# Aronszajn's intermediate Hamiltonians, which keep a few squares of a positive perturbation: 6 electrons in 4 orbitals of the cation C[NH+]=NN

The cation CH₆N₃⁺ (SMILES C[NH+]=NN, with its heavy atoms numbered from the left). Bond lengths in Å: N2–N3 1.25; N3–N4 1.27. We keep 6 electrons in 4 delocalized RHF/6-31G orbitals, named by their main parts, and freeze the other 26. Filled in the mean field: 1 = π(N2–N3) + π(N3–N4), 2 = sp(N3), 3 = π(N2–N3) − π(N3–N4). Empty: 4 = π*(N2–N3–N4). The exchange integrals (pq|pq) listed below are rounded up, to keep the repulsion positive.

H = Σ h_pq E_pq + ½ Σ (pq|rs) (E_pq E_rs − δ_qr E_ps), where E_pq = a†_p↑ a_q↑ + a†_p↓ a_q↓. It is defined by these rounded integrals, in millihartree, with h_pq = h_qp and (pq|rs) = (qp|rs) = (rs|pq). Any others are zero.
h11 = −2885, h22 = −3174, h33 = −2450, h44 = −2655, h13 = −4, h14 = 335, h34 = 7
(11|11) = 451, (11|22) = 448, (11|33) = 413, (11|44) = 483, (22|22) = 804, (22|33) = 323, (22|44) = 547, (33|33) = 455, (33|44) = 409, (44|44) = 554
(12|12) = 28, (13|13) = 142, (14|14) = 124, (23|23) = 2, (24|24) = 54, (34|34) = 103
(11|13) = 12, (11|14) = −38, (11|34) = 8, (22|13) = 4, (22|14) = −163, (22|34) = −2, (33|13) = −16, (33|14) = 55, (33|34) = −13, (44|13) = 15, (44|14) = −88, (44|34) = 9
(12|23) = 1, (12|24) = −37, (13|14) = 8, (13|34) = 117, (14|34) = 10, (23|24) = −1

Proved bounds are rounded outwards, and the gaps between them come from the printed numbers. Means, estimates and other approximate numbers below are rounded one at a time, so a list of them can miss its exact total in the last digit, and one that shows as zero may just be small.

Let E be the lowest energy of 6 electrons in a singlet. The plan is to write H = B + V, where B's spectrum is known and V is positive, and then to keep just enough of V. We use the whole space to decide what to keep. But the proof needs V's action on only a few states, so it also works when there are infinitely many, provided that B has only finitely many levels, and no continuum, below E. Write n1 = E_11, T12 = E_12 + E_21 and so on.

## A trial state

H is small enough to diagonalize numerically, so we use the ground state and its energy to choose a short trial state, allowing up to nine configurations and 30 determinants in all. For an upper bound, mix these configurations, where |↑22↓⟩ means a†_1↑ a†_2↑ a†_2↓ a†_3↑ a†_3↓ a†_4↓ acting on the vacuum, and so on:
φ1 = |2220⟩
φ2 = |0222⟩
φ3 = |2202⟩
φ4 = |2022⟩
φ5 = |↑22↓⟩ − |↓22↑⟩
φ6 = |↑2↓2⟩ − |↓2↑2⟩
The determinant |2220⟩ has the energy −2·2885 − 2·3174 − 2·2450 + 451 + 804 + 455 + 4·448 + 4·413 + 4·323 − 2·28 − 2·142 − 2·2 = −10916. By the Slater–Condon rules, the lower triangle of ⟨φi|H + 10916|φj⟩ is
φ1: 0
φ2: 124, 969
φ3: 103, 142, 797
φ4: 54, 28, 2, 878
φ5: 2, −98, −234, 74, 1178
φ6: −20, 14, 70, −2, 16, 1970
Take ψ = 200 φ1 − 22 φ2 − 23 φ3 − 11 φ4 − 6 φ5 + 3 φ6. Then ⟨ψ|H + 10916|ψ⟩ = −1182587 and ⟨ψ|ψ⟩ = 41224, so E ≤ −10916 − 1182587/41224 ≤ −10944.6.

## Choosing the solvable part

Taking V to be the whole repulsion would leave a lowest energy of about −17497, which is far too low. So put only the repulsion of the density's fluctuation into V. That is ½ Σ (pq|rs) δE_pq δE_rs, with each δE measured from its mean in φ1, and an exact Cholesky factorization shows that it is a sum of squares. What it leaves of H is
−8156 − 633.5 n1 − 468 n2 − 419 n3 − 194.5 n4 − 7.5 T13 + 66 T14 − 8.5 T34
Squaring a_p ± a_q and its adjoint bounds each ±T_pq by n_p + n_q, by 4 − n_p − n_q, and so by 2. Use the first if φ1 has fewer than two electrons in p and q, the second if it has more, and otherwise 2. Putting those squares into V too leaves
B = −8335 − 626 n1 − 468 n2 − 411.5 n3 − 194.5 n4

From here on, measure energies from −10916, so that the upper bound from ψ is −28.6. With the occupations written in a row, the lowest of B's 10 singlet levels are
−430 for 2220, −213 for 2211, −156.5 for 2121, 1.5 for 1221, 4 for 2202, 60.5 for 2112
Each square that we keep will have rank one, so adding it to B can lift only one level past a given energy. So a tight bound needs a square for each level of B below E. If no level lies between E and the energy of ψ, that is three squares.

## Keeping one square

Since V = H − B is positive, the Cauchy–Schwarz inequality gives V ≥ V|ψ⟩⟨ψ|V/⟨ψ|V|ψ⟩. More generally, for several states u,
V ≥ Σ V|u_j⟩ (S⁻¹)_jk ⟨u_k|V, with S_jk = ⟨u_j|V|u_k⟩,
because the difference is (1 − R)† V (1 − R), for R = Σ |u_j⟩ (S⁻¹)_jk ⟨u_k|V. Call B plus the right-hand side H′. It acts on each u just as H does, so it is best to start with a good trial state.
For the normalized ψ, V has a mean of about 383, and Vψ has a length of about 398, with 98% of its weight on 2220 and 1.5% on 0222, leaving out any smaller parts.

The lowest levels of H′ are now about −213.0, −156.5 and −28.7. In its lowest state, the part of V that has been left out has a mean of about 619.0.

## The second square

Let w be the lowest state of H′, normalized, and V′ the part of V that is left out. Adding a state χ to the u raises the energy of w by ⟨χ|V′|w⟩²/⟨χ|V′|χ⟩, but the lowest level can't rise past the present second one. For each new square, we evaluate that formula for every configuration of up to six determinants that the u don't already span. The leading candidates are those in the top three, either by that formula or by their weight in w. Here are the leading candidates out of 10 configurations, with computed values.

|2220⟩: weight 0.000 in w, raises its energy by 0.5, new lowest level −212.9
|22↑↓⟩ − |22↓↑⟩: weight 1.000 in w, raises its energy by 619.0, new lowest level −156.5
|2202⟩: weight 0.000 in w, raises its energy by 1.1, new lowest level −212.8
|↑2↓2⟩ − |↓2↑2⟩: weight 0.000 in w, raises its energy by 87.6, new lowest level −183.1
|0222⟩: weight 0.000 in w, raises its energy by 0.3, new lowest level −212.9

Take χ1 = |22↑↓⟩ − |22↓↑⟩. For the normalized χ1, V has a mean of about 619, and Vχ1 has a length of about 672, with 85% of its weight on 2211 and 15% on 1212, leaving out any smaller parts.

The lowest levels of H′ are now about −156.5, −28.7 and 1.5. In its lowest state, the part of V that has been left out has a mean of about 517.5.

## The third square

|2220⟩: weight 0.000 in w, raises its energy by 0.0, new lowest level −156.5
|2202⟩: weight 0.000 in w, raises its energy by 0.0, new lowest level −156.5
|2↑2↓⟩ − |2↓2↑⟩: weight 1.000 in w, raises its energy by 517.5, new lowest level −28.7
|2↑↓2⟩ − |2↓↑2⟩: weight 0.000 in w, raises its energy by 0.3, new lowest level −156.4
|↑↓22⟩ − |↓↑22⟩: weight 0.000 in w, raises its energy by 25.7, new lowest level −144.7

Take χ2 = |2↑2↓⟩ − |2↓2↑⟩. For the normalized χ2, V has a mean of about 518, and Vχ2 has a length of about 530, with 95% of its weight on 2121 and 4.5% on 1122, leaving out any smaller parts.

The lowest levels of H′ are now about −28.7, 1.5 and 3.5. In its lowest state, the part of V that has been left out has a mean of about 0.7.
The lowest level is now within about 12% of the upper bound, which is our rule for stopping.

## Proving the bound

Completing squares in two different orders shows that the number of levels of H′ below L is the number of levels of B below L, less the number of negative eigenvalues of the Weinstein–Aronszajn matrix
W_jk = S_jk + ⟨u_j|V (B − L)⁻¹ V|u_k⟩.
Take L = −28.8, which has three levels of B below it. With the states as written, and not normalized, the lower triangle of W is about
ψ: −3471
χ1: −1357, −2323
χ2: 0, 0, −3073
Gaussian elimination in exact arithmetic, on the unrounded matrix, gives pivots of about −3471, −1793 and −3073, of which three are negative. So H′ has no level below L, and E ≥ −10916 − 28.8 = −10944.8.

## Result

So −10944.8 ≤ E ≤ −10944.6 is proved for this Hamiltonian. The window is 0.2 millihartree wide, against the 28.6 by which the upper bound lies below the mean-field determinant. Diagonalizing in floating point gives E ≈ −10944.7, which isn't part of the proof.

# The same method for 6 electrons in 5 orbitals of aminocarbene with its C–N bond stretched to 1.50 Å

Aminocarbene (CH₃N, SMILES [CH]N), with its C–N bond stretched from 1.30 to 1.50 Å. Bond lengths in Å: N–H5 1.01. We keep 6 electrons in 5 localized RHF/cc-pVDZ orbitals, and freeze the other 10. Filled in the mean field: 1 = σ(C–N), 2 = σ(N–H5), 3 = π(C–N). Empty: 4 = σ*(C–N), 5 = σ*(N–H5). The exchange integrals (pq|pq) listed below are rounded up, to keep the repulsion positive.

H = Σ h_pq E_pq + ½ Σ (pq|rs) (E_pq E_rs − δ_qr E_ps), where E_pq = a†_p↑ a_q↑ + a†_p↓ a_q↓. It is defined by these rounded integrals, in units of 5 millihartree, with h_pq = h_qp and (pq|rs) = (qp|rs) = (rs|pq). Any others are zero.
h11 = −705, h22 = −706, h33 = −606, h44 = −475, h55 = −480, h12 = −45, h14 = 97, h15 = −3, h24 = 8, h25 = −99, h45 = −1
(11|11) = 149, (11|22) = 94, (11|33) = 109, (11|44) = 130, (11|55) = 88, (22|22) = 156, (22|33) = 103, (22|44) = 85, (22|55) = 136, (33|33) = 113, (33|44) = 98, (33|55) = 94, (44|44) = 129, (44|55) = 80, (55|55) = 132
(12|12) = 4, (13|13) = 12, (14|14) = 33, (15|15) = 5, (23|23) = 9, (24|24) = 4, (25|25) = 33, (34|34) = 5, (35|35) = 4, (45|45) = 4
(11|12) = 4, (11|14) = −14, (11|15) = −3, (11|24) = −6, (11|25) = 24, (11|45) = 2, (22|12) = 5, (22|14) = −24, (22|15) = 6, (22|24) = 1, (22|25) = 12, (33|12) = 4, (33|14) = −21, (33|15) = −1, (33|24) = −1, (33|25) = 24, (33|45) = 3, (44|12) = 3, (44|14) = −1, (44|15) = −3, (44|24) = −5, (44|25) = 21, (44|45) = 2, (55|12) = 3, (55|14) = −23, (55|15) = 5, (55|24) = 2, (55|25) = 3, (55|45) = 1
(12|14) = −3, (12|15) = 3, (12|24) = −3, (12|25) = 3, (12|45) = −3, (13|23) = 5, (13|34) = −4, (13|35) = 2, (14|24) = −1, (14|25) = −11, (14|45) = −2, (15|24) = −2, (15|25) = −2, (15|45) = −3, (23|34) = −2, (23|35) = 5, (24|25) = −1, (24|45) = 3, (25|45) = 2, (34|35) = −1

Let E be the lowest energy of 6 electrons in a singlet.

## A trial state

H is small enough to diagonalize numerically, so we use the ground state and its energy to choose a short trial state, allowing up to nine configurations and 30 determinants in all. For an upper bound, mix these configurations, where |↑↓202⟩ means a†_1↑ a†_2↓ a†_3↑ a†_3↓ a†_5↑ a†_5↓ acting on the vacuum, and so on:
φ1 = |22200⟩
φ2 = |02220⟩
φ3 = |20202⟩
φ4 = |↑↑2↓↓⟩ + |↑↓2↑↓⟩ − 2|↑↓2↓↑⟩ − 2|↓↑2↑↓⟩ + |↓↑2↓↑⟩ + |↓↓2↑↑⟩
φ5 = |↑↓202⟩ − |↓↑202⟩
φ6 = |22020⟩
φ7 = |00222⟩
φ8 = |02202⟩
φ9 = |↑↓220⟩ − |↓↑220⟩
The determinant |22200⟩ has the energy −2·705 − 2·706 − 2·606 + 149 + 156 + 113 + 4·94 + 4·109 + 4·103 − 2·4 − 2·12 − 2·9 = −2442. By the Slater–Condon rules, the lower triangle of ⟨φi|H + 2442|φj⟩ is
φ1: 0
φ2: 33, 374
φ3: 33, 0, 376
φ4: 66, 48, 48, 4752
φ5: 4, 0, −60, 60, 766
φ6: 5, 12, 0, 0, 0, 258
φ7: 0, 33, 33, 66, −2, 0, 756
φ8: 5, 4, 4, −18, −58, 0, 4, 499
φ9: 2, −60, 0, 60, 8, −10, −4, 0, 774
Take ψ = 500 φ1 − 43 φ2 − 44 φ3 − 6 φ4 − 6 φ5 − 8 φ6 + 4 φ7 − 5 φ8 − 4 φ9. Then ⟨ψ|H + 2442|ψ⟩ = −1706583 and ⟨ψ|ψ⟩ = 254426, so E ≤ −2442 − 1706583/254426 ≤ −2448.70.

## Choosing the solvable part

Taking V to be the whole repulsion would leave a lowest energy of about −4181, which is far too low. So put only the repulsion of the density's fluctuation into V. That is ½ Σ (pq|rs) δE_pq δE_rs, with each δE measured from its mean in φ1, and an exact Cholesky factorization shows that it is a sum of squares. What it leaves of H is
−2060 − 102.5 n1 − 103 n2 − 27.5 n3 + 63.5 n4 + 67 n5 − 24.5 T12 − 8.5 T14 − 1.5 T15 − 0.5 T24 + 8 T25 + 8.5 T45
Squaring a_p ± a_q and its adjoint bounds each ±T_pq by n_p + n_q, by 4 − n_p − n_q, and so by 2. Use the first if φ1 has fewer than two electrons in p and q, the second if it has more, and otherwise 2. Putting those squares into V too leaves
B = −2195 − 78 n1 − 78.5 n2 − 27.5 n3 + 55 n4 + 58.5 n5

From here on, measure energies from −2442, so that the upper bound from ψ is −6.70. With the occupations written in a row, the lowest of B's 50 singlet levels are
−121 for 22200, −38.5 for 22110, −35 for 22101, 12 for 12210, 12.5 for 21210, 15.5 for 12201
Each square that we keep will have rank one, so adding it to B can lift only one level past a given energy. So a tight bound needs a square for each level of B below E. If no level lies between E and the energy of ψ, that is three squares.

## Keeping one square

For the normalized ψ, V has a mean of about 109.6, and Vψ has a length of about 115.3, with 96% of its weight on 22200, leaving out any smaller parts.

The lowest levels of H′ are now about −38.50, −35.00 and −7.51. In its lowest state, the part of V that has been left out has a mean of about 149.50.

## The second square

Here are the leading candidates out of 50 configurations, with computed values.

|22200⟩: weight 0.000 in w, raises its energy by 0.00, new lowest level −38.50
|22↑↓0⟩ − |22↓↑0⟩: weight 1.000 in w, raises its energy by 149.50, new lowest level −35.01
|22↑0↓⟩ − |22↓0↑⟩: weight 0.000 in w, raises its energy by 0.24, new lowest level −38.49
|20↑↓2⟩ − |20↓↑2⟩: weight 0.000 in w, raises its energy by 4.28, new lowest level −36.34
|↑2↓20⟩ − |↓2↑20⟩: weight 0.000 in w, raises its energy by 2.72, new lowest level −37.48

Take χ1 = |22↑↓0⟩ − |22↓↑0⟩. For the normalized χ1, V has a mean of about 149.5, and Vχ1 has a length of about 156.0, with 92% of its weight on 22110, 4.5% on 20112 and 2.4% on 12120, leaving out any smaller parts.

The lowest levels of H′ are now about −35.01, −7.51 and 12.14. In its lowest state, the part of V that has been left out has a mean of about 152.50.

## The third square

|22↑0↓⟩ − |22↓0↑⟩: weight 0.998 in w, raises its energy by 152.50, new lowest level −7.51
|2↑↓02⟩ − |2↓↑02⟩: weight 0.000 in w, raises its energy by 3.05, new lowest level −33.83
|20↑↓2⟩ − |20↓↑2⟩: weight 0.000 in w, raises its energy by 0.00, new lowest level −35.01
|↑2↓20⟩ − |↓2↑20⟩: weight 0.000 in w, raises its energy by 0.04, new lowest level −34.99
|02↑2↓⟩ − |02↓2↑⟩: weight 0.000 in w, raises its energy by 4.17, new lowest level −32.96

Take χ2 = |22↑0↓⟩ − |22↓0↑⟩. For the normalized χ2, V has a mean of about 153.0, and Vχ2 has a length of about 159.5, with 92% of its weight on 22101, 4.3% on 02121 and 2.5% on 21102, leaving out any smaller parts.

The lowest levels of H′ are now about −7.51, 12.14 and 12.53. In its lowest state, the part of V that has been left out has a mean of about 5.08.

## The fourth square

|22200⟩: weight 0.960 in w, raises its energy by 0.02, new lowest level −7.51
|22002⟩: weight 0.003 in w, raises its energy by 0.56, new lowest level −7.40
|2↑20↓⟩ − |2↓20↑⟩: weight 0.010 in w, raises its energy by 1.94, new lowest level −7.31
|↑22↓0⟩ − |↓22↑0⟩: weight 0.007 in w, raises its energy by 1.92, new lowest level −7.35
|02220⟩: weight 0.007 in w, raises its energy by 0.01, new lowest level −7.51

Take χ3 = |2↑20↓⟩ − |2↓20↑⟩. For the normalized χ3, V has a mean of about 197.0, and Vχ3 has a length of about 204.2, with 93% of its weight on 21201, 2.6% on 01221 and 1.6% on 12201, leaving out any smaller parts.

The lowest levels of H′ are now about −7.31, 12.15 and 12.55. In its lowest state, the part of V that has been left out has a mean of about 3.22.
The lowest level is now within about 12% of the upper bound, which is our rule for stopping.

## Proving the bound

Take L = −7.32, which has three levels of B below it. With the states as written, and not normalized, the lower triangle of W is about
ψ: 51110
χ1: 0, −1114
χ2: 0, −114, −1364
χ3: 14327, 0, 0, 3842
Gaussian elimination in exact arithmetic, on the unrounded matrix, gives pivots of about 51110, −1114, −1352 and −174, of which three are negative. So H′ has no level below L, and E ≥ −2442 − 7.32 = −2449.32.

## Result

So −2449.32 ≤ E ≤ −2448.70 is proved for this Hamiltonian. The window is 0.62 wide (about 3.1 millihartree), against the 6.7 by which the upper bound lies below the mean-field determinant. Diagonalizing in floating point gives E ≈ −2448.86, which isn't part of the proof.

# The same method for 6 electrons in 5 orbitals of [Cl···CH₃···SH]⁻ with C 2.19 Å from Cl and 2.22 Å from S

The reacting complex [Cl···CH₃···SH]⁻, with C 2.19 Å from Cl and 2.22 Å from S, in a straight line. Bond lengths in Å: C–H4 1.08. We keep 6 electrons in 5 localized RHF/def2-SVP orbitals, and freeze the other 38. Filled in the mean field: 1 = σ(C–H4), 2 = σ(C–S), 3 = p(S). Empty: 4 = σ*(Cl–C–S), 5 = σ*(C–H4). The exchange integrals (pq|pq) listed below are rounded up, to keep the repulsion positive.

H = Σ h_pq E_pq + ½ Σ (pq|rs) (E_pq E_rs − δ_qr E_ps), where E_pq = a†_p↑ a_q↑ + a†_p↓ a_q↓. It is defined by these rounded integrals, in millihartree, with h_pq = h_qp and (pq|rs) = (qp|rs) = (rs|pq). Any others are zero.
h11 = −2301, h22 = −2126, h33 = −1798, h44 = −1586, h55 = −1368, h12 = −97, h13 = −22, h14 = −81, h15 = −90, h23 = −23, h24 = 18, h25 = −24, h34 = 2, h45 = −55
(11|11) = 719, (11|22) = 311, (11|33) = 215, (11|44) = 443, (11|55) = 644, (22|22) = 490, (22|33) = 392, (22|44) = 362, (22|55) = 299, (33|33) = 462, (33|44) = 259, (33|55) = 210, (44|44) = 493, (44|55) = 431, (55|55) = 635
(12|12) = 10, (13|13) = 1, (14|14) = 31, (15|15) = 154, (23|23) = 31, (24|24) = 81, (25|25) = 6, (34|34) = 8, (35|35) = 1, (45|45) = 25
(11|12) = −3, (11|13) = −7, (11|14) = 2, (11|15) = 7, (11|23) = 12, (11|24) = 92, (11|25) = 13, (11|35) = −2, (22|12) = 18, (22|13) = 3, (22|14) = 24, (22|15) = 35, (22|24) = −46, (22|25) = 5, (22|35) = 2, (22|45) = 19, (33|12) = 8, (33|13) = 1, (33|14) = 16, (33|15) = 9, (33|24) = −77, (33|25) = −3, (33|35) = 2, (33|45) = 12, (44|12) = 5, (44|13) = −2, (44|14) = 2, (44|15) = 101, (44|24) = 81, (44|25) = 5, (44|35) = −2, (44|45) = 1, (55|12) = −3, (55|13) = −6, (55|14) = 1, (55|15) = −13, (55|23) = 10, (55|24) = 89, (55|25) = 13, (55|35) = −2, (55|45) = −1
(12|13) = 2, (12|14) = 15, (12|15) = 4, (12|23) = 3, (12|25) = 5, (12|34) = −1, (12|45) = 12, (13|14) = 2, (13|15) = −1, (13|24) = −2, (13|45) = 1, (14|23) = 1, (14|24) = −3, (14|25) = 10, (14|45) = 25, (15|23) = −5, (15|24) = 35, (15|25) = −4, (15|34) = 1, (15|35) = −2, (23|25) = 2, (23|34) = −14, (23|35) = −2, (23|45) = 1, (24|25) = 5, (24|35) = −1, (24|45) = −3, (25|45) = 10, (34|35) = 1, (35|45) = 1

Let E be the lowest energy of 6 electrons in a singlet.

## A trial state

H is small enough to diagonalize numerically, so we use the ground state and its energy to choose a short trial state, allowing up to nine configurations and 30 determinants in all. For an upper bound, mix these configurations, where |2↑2↓0⟩ means a†_1↑ a†_1↓ a†_2↑ a†_3↑ a†_3↓ a†_4↓ acting on the vacuum, and so on:
φ1 = |22200⟩
φ2 = |02202⟩
φ3 = |20220⟩
φ4 = |↑↑2↓↓⟩ − 2|↑↓2↑↓⟩ + |↑↓2↓↑⟩ + |↓↑2↑↓⟩ − 2|↓↑2↓↑⟩ + |↓↓2↑↑⟩
φ5 = |02220⟩
φ6 = |2↑2↓0⟩ − |2↓2↑0⟩
φ7 = |↑↓220⟩ − |↓↑220⟩
φ8 = |00222⟩
φ9 = |↑022↓⟩ − |↓022↑⟩
The determinant |22200⟩ has the energy −2·2301 − 2·2126 − 2·1798 + 719 + 490 + 462 + 4·311 + 4·215 + 4·392 − 2·10 − 2·1 − 2·31 = −7191. By the Slater–Condon rules, the lower triangle of ⟨φi|H + 7191|φj⟩ is
φ1: 0
φ2: 154, 1722
φ3: 81, 0, 1083
φ4: 210, 138, 138, 16500
φ5: 31, 25, 10, −72, 1428
φ6: 2, 0, 256, 396, −30, 986
φ7: 6, 0, −142, 102, −100, 42, 1944
φ8: 0, 81, 154, 210, 6, 0, −8, 2809
φ9: 0, 0, 224, 780, 10, 120, 4, 184, 4134
Take ψ = 500 φ1 − 44 φ2 − 40 φ3 − 6 φ4 − 10 φ5 + 11 φ6 − 5 φ7 + 4 φ8 + 3 φ9. Then ⟨ψ|H + 7191|ψ⟩ = −5874596 and ⟨ψ|ψ⟩ = 254394, so E ≤ −7191 − 5874596/254394 ≤ −7214.0.

## Choosing the solvable part

Taking V to be the whole repulsion would leave a lowest energy of about −12491, which is far too low. So put only the repulsion of the density's fluctuation into V. That is ½ Σ (pq|rs) δE_pq δE_rs, with each δE measured from its mean in φ1, and an exact Cholesky factorization shows that it is a sum of squares. What it leaves of H is
−7014 − 268.5 n1 − 49 n2 + 88.5 n3 + 223 n4 + 527.5 n5 − 55 T12 − 25.5 T13 + T14 − 67 T24 − 2.5 T25 + 0.5 T34 + 3.5 T35 + 4 T45
Squaring a_p ± a_q and its adjoint bounds each ±T_pq by n_p + n_q, by 4 − n_p − n_q, and so by 2. Use the first if φ1 has fewer than two electrons in p and q, the second if it has more, and otherwise 2. Putting those squares into V too leaves
B = −7485 − 188 n1 + 6 n2 + 114 n3 + 219 n4 + 523.5 n5

From here on, measure energies from −7191, so that the upper bound from ψ is −23.0. With the occupations written in a row, the lowest of B's 50 singlet levels are
−430 for 22200, −325 for 22110, −220 for 22020, −217 for 21210, −112 for 21120, −23 for 12210, −20.5 for 22101, −4 for 20220
Each square that we keep will have rank one, so adding it to B can lift only one level past a given energy. So a tight bound needs a square for each level of B below E. If no level lies between E and the energy of ψ, that is five squares.

## Keeping one square

For the normalized ψ, V has a mean of about 391, and Vψ has a length of about 414, with 95% of its weight on 22200 and 4.5% on 02202, leaving out any smaller parts.

The lowest levels of H′ are now about −325.0, −220.1 and −217.1. In its lowest state, the part of V that has been left out has a mean of about 658.0.

## The second square

Here are the leading candidates out of 50 configurations, with computed values.

|22200⟩: weight 0.000 in w, raises its energy by 0.0, new lowest level −325.0
|22↑↓0⟩ − |22↓↑0⟩: weight 1.000 in w, raises its energy by 658.0, new lowest level −220.1
|22↑0↓⟩ − |22↓0↑⟩: weight 0.000 in w, raises its energy by 0.1, new lowest level −325.0
|2↑↓20⟩ − |2↓↑20⟩: weight 0.000 in w, raises its energy by 26.2, new lowest level −321.0
|02↑↓2⟩ − |02↓↑2⟩: weight 0.000 in w, raises its energy by 25.0, new lowest level −310.4

Take χ1 = |22↑↓0⟩ − |22↓↑0⟩. For the normalized χ1, V has a mean of about 658, and Vχ1 has a length of about 710, with 86% of its weight on 22110, 5.9% on 21120, 4.7% on 02112 and 2.7% on 12111, leaving out any smaller parts.

The lowest levels of H′ are now about −220.1, −217.1 and −131.6. In its lowest state, the part of V that has been left out has a mean of about 1306.1.

## The third square

|22200⟩: weight 0.001 in w, raises its energy by 0.1, new lowest level −220.1
|22020⟩: weight 0.998 in w, raises its energy by 1305.3, new lowest level −217.1
|2↑2↓0⟩ − |2↓2↑0⟩: weight 0.001 in w, raises its energy by 2.7, new lowest level −220.1
|↑202↓⟩ − |↓202↑⟩: weight 0.000 in w, raises its energy by 32.1, new lowest level −217.1
|02022⟩: weight 0.000 in w, raises its energy by 14.9, new lowest level −217.1

Take χ2 = |22020⟩. For the normalized χ2, V has a mean of about 1307, and Vχ2 has a length of about 1337, with 96% of its weight on 22020 and 2.8% on 12021, leaving out any smaller parts.

The lowest levels of H′ are now about −217.1, −131.6 and −26.8. In its lowest state, the part of V that has been left out has a mean of about 709.2.

## The fourth square

|22200⟩: weight 0.001 in w, raises its energy by 2.1, new lowest level −216.5
|2↑2↓0⟩ − |2↓2↑0⟩: weight 0.999 in w, raises its energy by 709.2, new lowest level −131.6
|20220⟩: weight 0.000 in w, raises its energy by 29.2, new lowest level −212.5
|02202⟩: weight 0.000 in w, raises its energy by 0.0, new lowest level −217.1
|0↑2↓2⟩ − |0↓2↑2⟩: weight 0.000 in w, raises its energy by 23.5, new lowest level −203.8

Take χ3 = |2↑2↓0⟩ − |2↓2↑0⟩. For the normalized χ3, V has a mean of about 710, and Vχ3 has a length of about 761, with 87% of its weight on 21210, 5.7% on 20220 and 4.1% on 01212, leaving out any smaller parts.

The lowest levels of H′ are now about −131.6, −29.6 and −23.6. In its lowest state, the part of V that has been left out has a mean of about 956.0.

## The fifth square

|2↑↓20⟩ − |2↓↑20⟩: weight 0.869 in w, raises its energy by 954.6, new lowest level −29.9
|↑22↓0⟩ − |↓22↑0⟩: weight 0.001 in w, raises its energy by 0.2, new lowest level −131.6
|↑2↓↑↓⟩ − |↑2↓↓↑⟩ − |↓2↑↑↓⟩ + |↓2↑↓↑⟩: weight 0.000 in w, raises its energy by 0.0, new lowest level −131.6
2|↑↑↓2↓⟩ − |↑↓↑2↓⟩ − |↑↓↓2↑⟩ − |↓↑↑2↓⟩ − |↓↑↓2↑⟩ + 2|↓↓↑2↑⟩: weight 0.000 in w, raises its energy by 19.6, new lowest level −124.9
|0↑↓22⟩ − |0↓↑22⟩: weight 0.000 in w, raises its energy by 15.2, new lowest level −124.2

Take χ4 = |2↑↓20⟩ − |2↓↑20⟩. For the normalized χ4, V has a mean of about 1144, and Vχ4 has a length of about 1187, with 93% of its weight on 21120, 2.6% on 11121, 2.1% on 22110 and 1.7% on 01122, leaving out any smaller parts.

The lowest levels of H′ are now about −29.9, −23.6 and −20.2. In its lowest state, the part of V that has been left out has a mean of about 539.0.

## The sixth square

|22200⟩: weight 0.126 in w, raises its energy by 80.3, new lowest level −28.1
|20220⟩: weight 0.208 in w, raises its energy by 181.1, new lowest level −28.0
|↑22↓0⟩ − |↓22↑0⟩: weight 0.597 in w, raises its energy by 347.9, new lowest level −24.1

Take χ5 = |↑22↓0⟩ − |↓22↑0⟩. For the normalized χ5, V has a mean of about 605, and Vχ5 has a length of about 621, with 95% of its weight on 12210 and 3.7% on 02211, leaving out any smaller parts.

The lowest levels of H′ are now about −24.1, −22.3 and −20.2. In its lowest state, the part of V that has been left out has a mean of about 65.0.
The lowest level is now within about 12% of the upper bound, which is our rule for stopping.

## Proving the bound

Take L = −24.2, which has five levels of B below it. With the states as written, and not normalized, the lower triangle of W is about
ψ: 1854813
χ1: 46812, −866
χ2: −20719, −7.76, −7226
χ3: 99768, 2487, 130, 4583
χ4: −1097, 4738, −12.7, −302, −27442
χ5: 1089194, 27155, −9.82, 55166, −2913, 611264
Gaussian elimination in exact arithmetic, on the unrounded matrix, gives pivots of about 1854813, −2047, −7328, −574, −16138 and −5039, of which five are negative. So H′ has no level below L, and E ≥ −7191 − 24.2 = −7215.2.

## Result

So −7215.2 ≤ E ≤ −7214.0 is proved for this Hamiltonian. The window is 1.2 millihartree wide, against the 23 by which the upper bound lies below the mean-field determinant. Diagonalizing in floating point gives E ≈ −7214.4, which isn't part of the proof.